Order of two Bloch levels at M in a hexagonal lattice with space group P6₃mc

A particle in the infinite continuum has H = −∇² + V, with

V = 0.6 C₁ − 0.4 C₂
C₁ = [sin x − sin y − sin(x − y)] sin z
C₂ = [sin 2x − sin 2y − sin(2x − 2y)] cos z

The coordinates are the phases bᵢ·r of the cell's reciprocal basis, so ∇² = ∂x² + ∂x∂y + ∂y² + 1.5∂z², with energies in units of ħ²b₁²/2m. Reciprocal vectors G = (h, j, l) have integer entries, and |G|² = h² + hj + j² + 1.5l².

At Bloch vector k = (1/2, 0, 0), sector A is even under (x, y, z) → (−x, −x + y, z + π) and (x, x − y, z). Sector B is even under (x, x − y, z), and odd under (−x, −x + y, z + π). Bound their lowest levels, E_A and E_B, and Δ = E_B − E_A.

Bounds are rounded outwards (lower ones down, upper ones up), and each term in a sum's upper bound is rounded up. Percentages and bounds on Δ come from the printed numbers.

Term by term V ≥ −(0.6×3 + 0.4×3) = −3, and subdividing the cell proves V ≥ v = −1.88.

Sector A has symmetrized waves of kinetic energy 0.25, 0.75, 1.75, …, of which eight are needed.

function | kinetic energy t | mean square
f₁ = cos(x/2) | 0.25 | 1/2
f₂ = sin(x/2) sin z | 1.75 | 1/4
f₃ = sin(3x/2 − y) sin z + sin(x/2 + y) sin z | 3.25 | 1/2
f₄ = sin(3x/2) sin z | 3.75 | 1/4
f₅ = sin(3x/2) cos z | 3.75 | 1/4
f₆ = sin(3x/2 − 2y) cos z − sin(x/2 − 2y) cos z | 4.75 | 1/2
f₇ = sin(5x/2 − 2y) cos z + sin(x/2 + 2y) cos z | 6.75 | 1/2
f₈ = sin(5x/2) cos z | 7.75 | 1/4

C₁f₁ = (1/2) f₂ − (1/2) f₃ + (1/2) f₄
C₂f₁ = (1/2) f₅ − (1/2) f₆ − (1/2) f₇ + (1/2) f₈
Vf₁ = 0.3 f₂ − 0.3 f₃ + 0.3 f₄ − 0.2 f₅ + 0.2 f₆ + 0.2 f₇ − 0.2 f₈

So f₁ has energy θ = 0.25, and squared couplings (after normalization) w₂ = 0.3²/2 = 0.045, w₃ = 0.3² = 0.09, w₄ = 0.3²/2 = 0.045, w₅ = 0.2²/2 = 0.02, w₆ = 0.2² = 0.04, w₇ = 0.2² = 0.04 and w₈ = 0.2²/2 = 0.02. W = V − v is nonnegative with mean 1.88 in f₁, so Cauchy–Schwarz gives W ≥ |Wf₁⟩⟨Wf₁|/⟨f₁, Wf₁⟩ (Aronszajn). This rank-one term lifts the lowest level of −∇² + v from −1.63 to at least E, for any E between that and the next level, −1.13, at which Σ w/(t + v − E) ≤ 1.88²/(E + 1.63) − 1.88. At E = −1.14 the left side is 0.045/1.01 + 0.09/2.51 + 0.065/3.01 + 0.04/4.01 + 0.04/6.01 + 0.02/7.01 ≤ 0.045 + 0.036 + 0.022 + 0.010 + 0.007 + 0.003 = 0.123 and the right is at least 5.333, so E_A ≥ −1.14. V averages 0 in f₂, so f₁ + u f₂ has energy (0.25 + 0.3 u + 0.875 u²)/(1 + 0.5 u²), and u = −0.2 gives E_A ≤ 0.23.

Sector B starts at t = 0.25, 1.75, 1.75, …, of which nine are needed.

function | t | mean square
g₁ = sin(x/2) | 0.25 | 1/2
g₂ = cos(x/2) sin z | 1.75 | 1/4
g₃ = cos(x/2 − y) sin z | 2.25 | 1/4
g₄ = cos(3x/2 − y) sin z + cos(x/2 + y) sin z | 3.25 | 1/2
g₅ = cos(3x/2) cos z | 3.75 | 1/4
g₆ = cos(3x/2) sin z | 3.75 | 1/4
g₇ = cos(3x/2 − 2y) cos z + cos(x/2 − 2y) cos z | 4.75 | 1/2
g₈ = cos(5x/2 − 2y) cos z + cos(x/2 + 2y) cos z | 6.75 | 1/2
g₉ = cos(5x/2) cos z | 7.75 | 1/4

C₁g₁ = (1/2) g₂ − g₃ + (1/2) g₄ − (1/2) g₆
C₂g₁ = (1/2) g₅ − (1/2) g₇ + (1/2) g₈ − (1/2) g₉
Vg₁ = 0.3 g₂ − 0.6 g₃ + 0.3 g₄ − 0.2 g₅ − 0.3 g₆ + 0.2 g₇ − 0.2 g₈ + 0.2 g₉

Here θ = 0.25, and w₂ = 0.3²/2 = 0.045, w₃ = 0.6²/2 = 0.18, w₄ = 0.3² = 0.09, w₅ = 0.2²/2 = 0.02, w₆ = 0.3²/2 = 0.045, w₇ = 0.2² = 0.04, w₈ = 0.2² = 0.04 and w₉ = 0.2²/2 = 0.02. Now W has mean 1.88, and E = −0.27 lies between −1.63 and −0.13. The sum is 0.045/0.14 + 0.18/0.64 + 0.09/1.64 + 0.065/2.14 + 0.04/3.14 + 0.04/5.14 + 0.02/6.14 ≤ 0.322 + 0.282 + 0.055 + 0.031 + 0.013 + 0.008 + 0.004 = 0.715, against 1.88²/1.36 − 1.88 ≥ 0.718, so E_B ≥ −0.27. V averages 0 in g₃, so g₁ + u g₃ has energy (0.25 − 0.6 u + 1.125 u²)/(1 + 0.5 u²), and u = 0.29 gives E_B ≤ 0.17.

So far −0.5 ≤ Δ ≤ 1.31, which leaves the order open. Now let P project on a sector's n functions of least kinetic energy, listed above or not. Ritz's upper bound ignores the rest. Schur's lower bound keeps the couplings to them, but lowers V to −1.88 among them. Aronszajn's lowers W = V + 1.88 ≥ 0 to WP(PWP)⁻¹PW, and also bounds the second level, which Temple's inequality needs.

sector | n | Ritz (upper) | Schur | Aronszajn | Temple | (upper − best lower)/splitting | time
A | 1 | 0.25 | −1.14 | −1.14 | no bound | 1959% | 3 ms
A | 5 | 0.22 | 0.05 | 0.06 | −1.82 | 226% | 4 ms
A | 11 | 0.155 | 0.122 | 0.123 | −0.196 | 45% | 5 ms
A | 25 | 0.1367 | 0.1314 | 0.1315 | 0.0514 | 7.3% | 7 ms
A | 63 | 0.132672 | 0.132584 | 0.132586 | 0.129469 | 0.12% | 14 ms
A | 141 | 0.13259510 | 0.13259469 | 0.13259469 | 0.13256934 | 0.00058% | 47 ms
B | 1 | 0.25 | −0.34 | −0.27 | no bound | 733% | 3 ms
B | 4 | 0.22 | −0.24 | −0.16 | −3.00 | 536% | 3 ms
B | 10 | 0.102 | 0.033 | 0.038 | −0.062 | 90% | 3 ms
B | 23 | 0.0667 | 0.0602 | 0.0604 | 0.0336 | 8.9% | 5 ms
B | 53 | 0.06185 | 0.06162 | 0.06162 | 0.05954 | 0.32% | 10 ms
B | 118 | 0.0616527 | 0.0616510 | 0.0616510 | 0.0616240 | 0.0024% | 27 ms
B | 262 | 0.06165116 | 0.06165115 | 0.06165115 | 0.06165111 | 1.4×10⁻⁵% | 0.2 s

Hence −0.07094395 ≤ Δ ≤ −0.07094353, and B is lower. Among all the levels at this k (uncertified), E_A is band 2 and E_B is band 1.

First-order perturbation theory gives Δ = 0, missing the splitting. Second order gives 0.25 − 0.045/1.5 − 0.09/3 − 0.065/3.5 − 0.04/4.5 − 0.04/6.5 − 0.02/7.5 ≈ 0.1537 for A, which is provably too high, by about 30% of |Δ|. For B it gives 0.25 − 0.045/1.5 − 0.18/2 − 0.09/3 − 0.065/3.5 − 0.04/4.5 − 0.04/6.5 − 0.02/7.5 ≈ 0.0637, which is provably too high, by about 2.9% of |Δ|.

Against E_A ≈ 0.1326, at n = 11 the Ritz value, 0.1542, is 0.0216 too high and the Schur bound, 0.1220, is 0.0106 too low. The omitted part of the state has mean kinetic energy 5.8 and mean potential −0.2 (uncertified), where the bound assumes −1.88. Giving every omitted function the least of their kinetic energies, 4.75, makes the Schur bound 0.1085, which multiplies its error by 2.3. Using the floor −3 instead makes the Schur bound 0.1061, which multiplies its error by 2.5.